How small can Ga¹⁸⁺ be?

Ga¹⁸⁺ (aluminium-like gallium) has 13 electrons and a fixed nucleus, with H = Σᵢ(−½∇ᵢ² − 31/rᵢ) + W (continuum, nonrelativistic, atomic units), where W sums 1/rᵢⱼ over 78 pairs. What do bounds on energies prove about ⟨Σrᵢ⟩, ⟨Σrᵢ²⟩ and ⟨Σ1/rᵢ²⟩ in an exact ground state, of energy E?

Bounds are rounded outwards (lower ones down, upper ones up), as are the two percentages that pin ⟨Σ1/rᵢ²⟩. The gap and percentages come from the printed numbers.

The Hartree–Fock determinant [Ne] 3s² 3p ²P° gives E ≤ −1747.5. So for an observable A and any number t, a lower bound L on H + tA gives, in the ground state, t⟨A⟩ ≥ L − E ≥ L + 1747.5. Smearing the 13 electrons to Gaussians of width s lowers their repulsion, and their difference from a screening charge (charges q shaped like exp(−r²/a²)) has a positive Coulomb energy. Dropping that square gives Onsager's inequality W ≥ Σᵢu(rᵢ) − D, with u(r) = maxₛ[Σq erf(r/√(a² + s²))/r − 1/(√(2π)s)] and D = ΣΣqq′/√(π(a² + a′²)). That leaves independent electrons, whose lowest levels we add up. At t = 0, (q, a) = (1.9, 0.051), (6.7, 0.16), (4.3, 0.44) gives D ≤ 332.72 (the unrounded sum of self-energies near 28.2, 112, 16.8 and cross terms near 85.5, 20.8, 69.4). At a few radii, with one term for each Gaussian and the smeared electron's self-energy last, adding the terms as rounded:

r | best s | u(r) | screened charge 31 − ru
0.02 | 0.034 | 33.8 + 46.0 + 11.0 − 11.7 = 79.1 | 29.4
0.05 | 0.041 | 27.4 + 44.4 + 10.9 − 9.7 = 73.0 | 27.4
0.1 | 0.058 | 17.7 + 39.8 + 10.8 − 6.9 = 61.4 | 24.9
0.2 | 0.095 | 9.4 + 29.2 + 10.1 − 4.2 = 44.5 | 22.1
0.5 | 0.23 | 3.79 + 13.24 + 7.27 − 1.73 = 22.57 | 19.7
1 | 0.49 | 1.89 + 6.66 + 4.16 − 0.81 = 11.90 | 19.1

Lower bounds on the filled levels of −½∇² − 31/r + u are 1s² −407.54, 2s² −74.06, 2p⁶ −69.63, 3s² −27.12, 3p −25.61, so E ≥ −1460.83 − 332.72 ≥ −1793.6. That gap, 46.1 or 2.6% of the upper bound's size, gets divided by t, so t can't be small, while a large t distorts the atom.

The virial theorem puts the kinetic energy at T ≤ 1793.6. Hardy's inequality gives ⟨Σ1/rᵢ²⟩ ≤ 8T ≤ 14349. Filling oscillator shells, 2 × 1.5 + 6 × 2.5 + 5 × 3.5 = 35.5, gives ⟨Σrᵢ²⟩ ≥ 35.5²/2T ≥ 0.35. Filling hydrogenic ones gives ⟨Σ1/rᵢ⟩ ≤ 2√((2/2 + 8/8 + 3/18)T) ≤ 125, so ⟨Σrᵢ⟩ ≥ 13²/125 ≥ 1.35. Adding tA to the one-electron potential, and refitting the screening, gives, around the best t:

A | t | L | ⟨A⟩
Σ1/rᵢ² | −0.015 | −1868.5 | ≤ 8067
Σ1/rᵢ² | −0.03 | −1955.7 | ≤ 6940
Σ1/rᵢ² | −0.07 | −2290.4 | ≤ 7756
Σ1/rᵢ² | 0.03 | −1670.4 | ≥ 2570
Σ1/rᵢ² | 0.07 | −1543.2 | ≥ 2918
Σ1/rᵢ² | 0.15 | −1363.1 | ≥ 2562
Σrᵢ | 70 | −1590.8 | ≥ 2.23
Σrᵢ | 150 | −1395.5 | ≥ 2.34
Σrᵢ | 300 | −1063.2 | ≥ 2.28
Σrᵢ² | 150 | −1666.1 | ≥ 0.54
Σrᵢ² | 300 | −1577.3 | ≥ 0.56
Σrᵢ² | 700 | −1384.3 | ≥ 0.51

With the term 300r², (q, a) = (1.6, 0.047), (5.8, 0.14), (5.6, 0.25) gives D ≤ 406.20 and, per electron, the lower bounds 1s² −397.73, 2s² −54.26, 2p⁶ −52.67, 3d³ 16.31, so H + tA ≥ −1171.07 − 406.20 ≥ −1577.3. Hence ⟨Σrᵢ²⟩ ≥ (−1577.3 + 1747.5)/300 ≥ 0.56. Compared with t = 0, this filling has 3 more in 3d, with 2 fewer in 3s and 1 fewer in 3p.

With the term 150r, (q, a) = (1.7, 0.047), (6.1, 0.14), (5.2, 0.26) gives D ≤ 410.25 and, per electron, the lower bounds 1s² −390.19, 2s² −38.09, 2p⁶ −37.41, 3d³ 31.94, so H + tA ≥ −985.20 − 410.25 ≥ −1395.5. Hence ⟨Σrᵢ⟩ ≥ (−1395.5 + 1747.5)/150 ≥ 2.34.

The term −0.03/r² lowers the effective l of s states to √(¼ − 0.06) − ½ = −0.064. Then (q, a) = (1.8, 0.046), (6.5, 0.15), (4.6, 0.42) gives D ≤ 342.48 and, per electron, the lower bounds 1s² −472.14, 2s² −80.06, 2p⁶ −70.98, 3s² −28.47, 3p −25.91, so H + tA ≥ −1613.13 − 342.48 ≥ −1955.7. Hence ⟨Σ1/rᵢ²⟩ ≤ (−1955.7 + 1747.5)/(−0.03) ≤ 6940.

For comparison, per electron in the determinant's (not canonical) orbitals:

subshell | ⟨1/r²⟩ | ⟨r⟩ | ⟨r²⟩
1s | 1872 | 0.0494 | 0.00327
2s | 187 | 0.218 | 0.0558
2p | 61.4 | 0.189 | 0.0435
3s | 41.6 | 0.554 | 0.348
3p | 13.6 | 0.540 | 0.335
sum over all 13 | 4583 | 3.32 | 1.41

So ⟨Σ1/rᵢ²⟩, of which 1s supplies 82%, is pinned between 63% and 152% of the determinant's value. The bound on ⟨Σrᵢ⟩ reaches 70% (from T alone, 41%), and that on ⟨Σrᵢ²⟩, of which 3s supplies 49%, reaches 40% (from T alone, 25%). Neither gets an upper bound, since for t < 0 the energy is unbounded below.